The dipole moment μ_z of quintet VF from density matrices under an energy cap

VF has a bond of 1.79 Å, with z pointing from V to F. Ĥ is the Coulomb Hamiltonian of 10 electrons (22 more are frozen) in 9 orbitals: 8σ² 3π⁴ 9σ¹ 4π¹ 1δ² of Hartree–Fock (ROHF) in def2-TZVP, and the 2 virtual combinations closest to the MINAO space. The open π shell mixes σ with δ, and labels give the larger part. Its rounded integrals define a finite-basis problem, not the continuum one. Energies are in mEh, with totals counted from E(ROHF) = −1042.424 Eh. The spin-averaged Fock levels are 8σ −592 (94% on F), 3π −569/−562, 9σ −109 (99% on V), 4π −85/229, 1δ −80/−75 and 10σ 264 (94% on V). Percentages are uncertified weights of orbitals on atoms and, below, of vectors in excitations i → a of the ROHF determinant (only the largest are listed).

ψ is the lowest of 670 ⁵B₁ states (in C₂v), and A is the dipole moment μ_z, Σqz over all charges q, about the centre of nuclear charge (in D). Operators are projected on these states. Enclose ⟨A⟩ in ψ by semidefinite programs over the 498 elements of the spin-averaged one- and two-electron density matrices, given the electron number N, the spin S and an upper bound U on the energy. Only the mean of S² is imposed, which is weaker than working in the state of largest S_z. Bounds are rounded outwards. Widths are taken from the printed bounds; other table entries, intermediate steps and diagnostics use unrounded values.

The one-electron matrix of A has the rounded eigenvalues −6.28, −6.06 (×2), 2.33, 2.43 (×2), 2.47, 2.7, 5.85, and the frozen electrons add 19.34. Filling the unrounded ones from either end with 7 up spins and 3 down spins gives A₋ = −7.8 ≤ A ≤ A₊ = 42.6. Shell by shell, ROHF gives 19.343 (frozen electrons) − 2×5.947 (8σ) − 4×5.934 (3π) + 4.756 (9σ) + 2.597 (4π) + 2×2.819 (1δ) ≈ −3.3. Every state has ⟨O†O⟩ ≥ 0 for O ~ aa (D), a†a† (Q) and a†a (G), and ⟨O†O + OO†⟩ ≥ 0 for aaa (T1) and a†aa (T2). For O ~ a†a that keep its spin and spatial symmetry, the eigenstate ψ also obeys 8 Brillouin equations ⟨[Ĥ, O]⟩ = 0 (B) and, being the lowest, stability, ⟨[O†, [Ĥ, O]]⟩ ≥ 0 (St). So ⟨A⟩ lies between the extremes of A over all density matrices that pass these tests and have ⟨Ĥ⟩ ≤ U; no gap is needed. With U = −5.83, from full CI, verified dual solutions give these intervals, whose widths are in units of 0.176, the distance from ROHF's −3.294 to the uncertified true −3.118:
conditions | largest block | seconds | energy ≥ | ⟨A⟩ | width
D and occupations ≤ 2 | 17 | 0.26 | −7874 | [−8.0, 28.1] | 210
DQ | 17 | 0.34 | −146 | [−6.9, 15.8] | 130
DQG | 25 | 0.73 | −10.6 | [−3.8, −2.2] | 9.1
DQG + B | 25 | 0.81 | −10.6 | [−3.40, −2.54] | 4.9
DQG + T1 + T2 | 196 | 26 | −6.9 | [−3.41, −2.77] | 3.6
DQG + T1 + T2 + B | 196 | 24 | −6.9 | [−3.23, −2.93] | 1.7

B removes 46% of the DQG width. It cannot raise the energy bound, since the relaxed set is closed under orbital rotations. T1 and T2 take the distance from that bound to U from 4.77 to 1.07, for which a square-root law predicts a width of 1.6×√(1.07/4.77) ≈ 0.76; it is 0.64. Keeping occupations between 0 and 2, DQG + B gives [−5.6, −0.7] without D, [−3.6, 0.0] without Q and [−6.5, 15.4] without G.

On states of this N and S, with the squares O†O sorted by O's spin, the DQG certificates read, with rounded multipliers, A + 3.8 ⪰ 0.0744(U − Ĥ) + squares, whose mean in ψ includes 68% from singlet G, 13% from triplet Q and 7.1% from singlet Q; and −2.2 − A ⪰ 0.0909(U − Ĥ) + squares, whose mean in ψ includes 79% from singlet G, 5.7% from singlet D and 5.1% from singlet Q. DQG's extreme one-electron density matrices (uncertified) differ most in:
element | of A | at the minimum | in ψ | at the maximum
8σ–10σ | 1.56 | −0.027 | 0.023 | 0.114
4π (one orbital) | 2.27 | 0.406 | 0.023 | 0.276
9σ–10σ | 0.72 | −0.045 | 0.013 | 0.062
1δ (one orbital) | 3.21 | 0.776 | 0.998 | 0.881
The minimum has |⟨[Ĥ, O]⟩| = 75 for the rotation of 8σ into 10σ, and a violated doublet T2 condition, led by a†(4π) a(1δ) a(4π). The maximum has |⟨[Ĥ, O]⟩| = 86 for the rotation of 8σ into 10σ, and a violated doublet T2 condition, led by a†(4π) a(1δ) a(4π).

Looser caps give these intervals, beside the extremes over genuine states under the same cap:
cap U | all ⁵B₁ states (uncertified) | DQG | DQG + B | DQG + B + St
none | – | [A₋, 45.3] | [−7.0, 45.2] | [−6.3, 30.5]
0 (ROHF) | [−3.8, −2.3] | [−4.2, −1.8] | [−3.7, −2.2] | [−3.7, −2.2]
−5.5 (CISD) | [−3.29, −2.94] | [−3.8, −2.2] | [−3.42, −2.52] | [−3.42, −2.52]
−5.83 (full CI) | [−3.132, −3.104] | [−3.8, −2.2] | [−3.40, −2.54] | [−3.40, −2.54]

With no cap, B and St leave 69% of DQG's interval, and B alone 98%. The ROHF value, −3.294, is first excluded by DQG + T1 + T2 + B, and that proves that correlation in this space raises ⟨A⟩ by 0.06 to 0.37 D. ⟨A⟩ is negative, as DQG is the first to prove, so that the F end is the negative one.